Shooting with a truncated series for a quadratic-plus-quartic potential on the half-line

(a) A particle on the half-line x > 0, with ψ(0) = 0, has H = −d²/dx² + V with V = x⁴ − x² (ħ²/2m = 1). E₀ is its lowest energy. Enclose E₀ with a few terms of a Taylor series.
(b) As in (a), with V = 9x⁴ − x².

Bounds are rounded outwards (lower ones down, upper ones up). Gaps and percentages come from the rounded numbers as printed.

(a) Writing ψ = xf(x) makes f a radial function in 3 dimensions, with ∇²f = f″ + 2f′/x and weight x².

Solve (H − E)Pφ = 0 by a series P = Σcₙxⁿ with c₀ = 1, and cut it off, leaving (H − E)Pφ = Rφ. If P > 0 and R ≥ 0, Barta's inequality gives E₀ ≥ E. If R ≤ 0 up to a first zero of P, then Pφ cut off there is a trial state, and E₀ ≤ E.

With E = 7/3 and φ = e^(−x²), n(n + 1)cₙ = (4n − 13/3)cₙ₋₂ − 5cₙ₋₄ + cₙ₋₆. So c₂ = (11/3)/6 = 11/18 and c₄ = (385/54 − 5)/20 = 23/216. Stopping there,
  P = 23x⁴/216 + 11x²/18 + 1 > 0
  R = 23x⁸/216 + 17x⁶/216 + 25x⁴/648 ≥ 0
so E₀ ≥ 7/3 > 2.33.

With E = 3 and φ = e^(−x²), n(n + 1)cₙ = (4n − 5)cₙ₋₂ − 5cₙ₋₄ + cₙ₋₆. So c₂ = 3/6 = 1/2, c₄ = (11/2 − 5)/20 = 1/40 and c₆ = (19/40 − 5/2 + 1)/42 = −41/1680. Stopping there,
  P(3) = 1 + 9/2 + 81/40 − 9963/560 < 0
  −R = 41x¹⁰/1680 − 247x⁸/1680 + 159x⁶/560 = (41/1680)x⁶(x² − 247/82)² + 17219x⁶/275520 ≥ 0 up to x = 3
so E₀ ≤ 3.

So 2.33 ≤ E₀ ≤ 3.00, a gap of 22% of the zero-point energy (3.09). Numerically (uncertified) E₀ ≈ 2.835. On the same scale the lower bound misses it by 16%, and the upper by 5.3%.

(b) With E = 13/2 and φ = e^(−5x²/4), n(n + 1)cₙ = (5n − 9)cₙ₋₂ − (29/4)cₙ₋₄ + 9cₙ₋₆. So c₂ = 1/6, c₄ = (11/6 − 29/4)/20 = −13/48 and c₆ = (−91/16 − 29/24 + 9)/42 = 101/2016. Stopping there,
  P = 101x⁶/2016 − 13x⁴/48 + x²/6 + 1 = (x² − 4)²(101x²/2016 + 109/2016) + (17/224)(x² − 4/3)² > 0
  R = 101x¹⁰/224 − 22585x⁸/8064 + 20227x⁶/4032 = (101/224)x⁶(x² − 10/3)² + 1655x⁸/8064 + 3x⁶/448 ≥ 0
so E₀ ≥ 13/2 = 6.5.

With E = 23/3 and φ = e^(−2x²), n(n + 1)cₙ = (8n − 35/3)cₙ₋₂ − 17cₙ₋₄ + 9cₙ₋₆. So c₂ = (13/3)/6 = 13/18, c₄ = (793/54 − 17)/20 = −25/216 and c₆ = (−2725/648 − 221/18 + 9)/42 = −4849/27216. Stopping there,
  P(2) = 1 + 26/9 − 50/27 − 19396/1701 < 0
  −R = 4849x¹⁰/3024 − 54083x⁸/27216 + 69931x⁶/81648 = (4849/3024)x⁶(x² − 2/3)² + 4105x⁸/27216 + 11743x⁶/81648 ≥ 0 up to x = 2
so E₀ ≤ 23/3 < 7.67.

So 6.50 ≤ E₀ ≤ 7.67, a gap of 16% of the zero-point energy (7.49). Numerically (uncertified) E₀ ≈ 7.464. On the same scale the lower bound misses it by 13%, and the upper by 2.8%.